Forces and potentials from energy bounds for ¹A₁, ³E and ¹E in He₃H⁵⁺ (tall pyramid, R = 1.25 bohr)

Two electrons move in the continuum around fixed nuclei: He(1), He(2) and He(3) form an equilateral triangle of side R, and H is 3R/2 from each of them, where R = 1.25. In atomic units Ĥ = h₁ + h₂ + 1/r₁₂, with h = −∇²/2 − 1/r_H − 2/r_He(1) − 2/r_He(2) − 2/r_He(3). Energies omit the nuclear repulsion, 3·4/1.25 + 3·2/1.875 = 12.8. The point group is C3v, with H at (0, 0, 1.48), He(1) at (0.72, 0, −0.25), He(2) at (−0.36, 0.63, −0.25) and He(3) at (−0.36, −0.63, −0.25). In each of the sectors ¹A₁ (totally symmetric), ³E (transforming like x) and ¹E, the levels are E₀ ≤ E₁ ≤ …, with each multiplet counted once. What does an enclosure of E₀ prove about the exact state?

Bounds are rounded outwards (lower ones and ρ down, upper ones up), and the factor 2λ + 2c − s is rounded up. Relative widths come from the printed numbers.

Certified lower bounds on the levels of h include −6.529 (1a₁), −4.813 (1e), −3.818 (2a₁), −2.640 (2e) and −2.415 (3e). Their sums bound the levels of Ĥ, as the repulsion is positive. Bazley's projection, 1/r₁₂ ≥ (Q r₁₂ Q)⁻¹ with Q spanned by the pairs of 22 orbitals, restores part of it:

sector | some low configurations without repulsion | Bazley's E₀ ≥ | Bazley's E₁ ≥
¹A₁ | (1a₁)² −13.058, 1a₁ 2a₁ −10.347, (1e)² −9.626 | −12.002 | −9.597
³E | 1a₁ 1e −11.342, 1a₁ 2e −9.169, 1a₁ 3e −8.944 | −10.595 | −8.577
¹E | 1a₁ 1e −11.342, (1e)² −9.626, 1a₁ 2e −9.169 | −10.247 | −8.822

A normalized ψ of K correlated Gaussians has λ = ⟨Ĥ⟩ and r = (Ĥ − λ)ψ. Even with half its kinetic energy, h is certified to stay above −8.7. So with T the electrons' kinetic energy and any s > 0, Ĥ + c ≥ (T + s)/2 for c = 17.4 + s/2. Given ρ ≤ E₁ and μ ≥ ⟨r|(Ĥ + c)⁻¹|r⟩, the weighted Temple inequality bounds λ − E₀ by ε = μ(ρ + c)/(ρ − λ). Where Bazley's bound on E₀ is closer, ε is the distance to that. The part χ of ψ orthogonal to the exact state lies above ρ and has ⟨χ|Ĥ − E₀|χ⟩ ≤ ε, so ‖χ‖² ≤ b = ε/(ρ − λ) and ⟨χ|T|χ⟩ ≤ τ = 2ε + (2λ + 2c − s)b. By hydrogen's inequality ⟨χ|1/r|χ⟩ ≤ ‖χ‖‖∇χ‖, its 1/r₁₂ is at most √(bτ), and its Σ1/r over both electrons twice that. For an operator A ≥ 0, √⟨A⟩ obeys the triangle inequality, so the exact mean lies between the two values (√⟨ψ|A|ψ⟩ ± √⟨χ|A|χ⟩)², once the larger is divided by 1 − b. Each step is rounded outwards, with μ covering the rounding of λ, and each ± has one more unit in its last digit for the rounding of the root before it. Each Σ1/r is averaged over equivalent centres.

¹A₁ has ρ = −9.597, s = 2 and c = 18.4. Some smaller bases give:

K | λ | μ | ε | b | τ | √(T in ψ) ± √τ | exact T
16 | −11.95303 | 0.00262 | 0.00979 | 0.00416 | 0.0650 | 1.984 ± 0.256 | [2.9, 5.1]
32 | −11.95387 | 0.000348 | 0.00130 | 0.000552 | 0.00862 | 1.9842 ± 0.0930 | [3.57, 4.32]
64 | −11.953987 | 3.46×10⁻⁵ | 0.000130 | 5.52×10⁻⁵ | 0.000862 | 1.9843 ± 0.0295 | [3.82, 4.06]

At K = 128 (57 s), λ = −11.9539970 and μ = 4.24×10⁻⁶. Rounding up, ε = 0.0000159, b = 0.0000159/2.3569970 = 6.75×10⁻⁶, τ = 2·0.0000159 + 10.90·6.75×10⁻⁶ = 0.000106 and √(bτ) = 2.68×10⁻⁵.

A | mean in ψ | its root ± √(bound in χ) | exact mean | relative width
T | 3.93742 | 1.9843 ± 0.0104 | [3.896, 3.979] | 2.1%
1/r₁₂ | 1.027846 | 1.01383 ± 0.00519 | [1.017, 1.039] | 2.1%
Σ1/r_H | 1.142656 | 1.06895 ± 0.00734 | [1.127, 1.159] | 2.8%
Σ1/r_He(1) | 2.629434 | 1.62155 ± 0.00734 | [2.605, 2.654] | 1.9%

³E has ρ = −8.577, s = 5 and c = 19.9. Some smaller bases give:

K | λ | μ | ε | b | τ | √(T in ψ) ± √τ | exact T
16 | −10.5796 | 0.00462 | 0.0154 | 0.00770 | 0.136 | 2.292 ± 0.370 | [3.6, 7.2]
32 | −10.58151 | 0.000756 | 0.00428 | 0.00214 | 0.0378 | 2.293 ± 0.196 | [4.3, 6.3]
64 | −10.581775 | 0.000121 | 0.000684 | 0.000342 | 0.00604 | 2.2927 ± 0.0779 | [4.90, 5.63]

At K = 128 (49 s), λ = −10.5818186 and μ = 1.73×10⁻⁵. Rounding up, ε = 0.0000978, b = 0.0000978/2.0048186 = 4.88×10⁻⁵, τ = 2·0.0000978 + 13.64·4.88×10⁻⁵ = 0.000862 and √(bτ) = 0.000206.

A | mean in ψ | its root ± √(bound in χ) | exact mean | relative width
T | 5.25638 | 2.2927 ± 0.0295 | [5.12, 5.40] | 5.3%
1/r₁₂ | 0.74117 | 0.8609 ± 0.0145 | [0.716, 0.767] | 6.9%
Σ1/r_H | 1.09711 | 1.0474 ± 0.0204 | [1.054, 1.141] | 7.9%
Σ1/r_He(1) | 2.58038 | 1.6064 ± 0.0204 | [2.51, 2.65] | 5.4%

¹E has ρ = −8.822, s = 5 and c = 19.9. Some smaller bases give:

K | λ | μ | ε | b | τ | √(T in ψ) ± √τ | exact T
16 | −10.1757 | 0.00931 | 0.0713 | 0.0527 | 0.905 | 2.235 ± 0.953 | [1.6, 10.8]
32 | −10.1796 | 0.00155 | 0.0127 | 0.00936 | 0.161 | 2.235 ± 0.403 | [3.3, 7.1]
64 | −10.18026 | 0.000233 | 0.00191 | 0.00141 | 0.0242 | 2.235 ± 0.157 | [4.3, 5.8]

At K = 128 (46 s), λ = −10.180350 and μ = 3.73×10⁻⁵. Rounding up, ε = 0.000305, b = 0.000305/1.358350 = 0.000225, τ = 2·0.000305 + 14.44·0.000225 = 0.00386 and √(bτ) = 0.000932.

A | mean in ψ | its root ± √(bound in χ) | exact mean | relative width
T | 4.99530 | 2.2350 ± 0.0623 | [4.72, 5.28] | 11%
1/r₁₂ | 1.04336 | 1.0214 ± 0.0307 | [0.98, 1.11] | 12%
Σ1/r_H | 1.09933 | 1.0485 ± 0.0433 | [1.01, 1.20] | 17%
Σ1/r_He(1) | 2.51995 | 1.5874 ± 0.0433 | [2.38, 2.66] | 11%

The total energy E is E₀ ∈ [λ − ε, λ] plus the centres' own 12.8. The virial theorem gives the force on a uniform stretch, −R dE/dR = E + ⟨T⟩:

state | E | E + ⟨T⟩ | dE/dR | the frame tends to
¹A₁ | [0.8459, 0.8461] | [4.7419, 4.8251] | [−3.861, −3.793] | expand
³E | [2.2180, 2.2182] | [7.3380, 7.6182] | [−6.10, −5.87] | expand
¹E | [2.6193, 2.6197] | [7.3393, 7.8997] | [−6.32, −5.87] | expand

The exact means are ordered (with overlapping ones in braces) as follows.
T: ¹A₁ < {¹E, ³E}
1/r₁₂: ³E < {¹E, ¹A₁}
Σ1/r_H: {¹E, ³E, ¹A₁}
Σ1/r_He(1): {¹E, ³E, ¹A₁}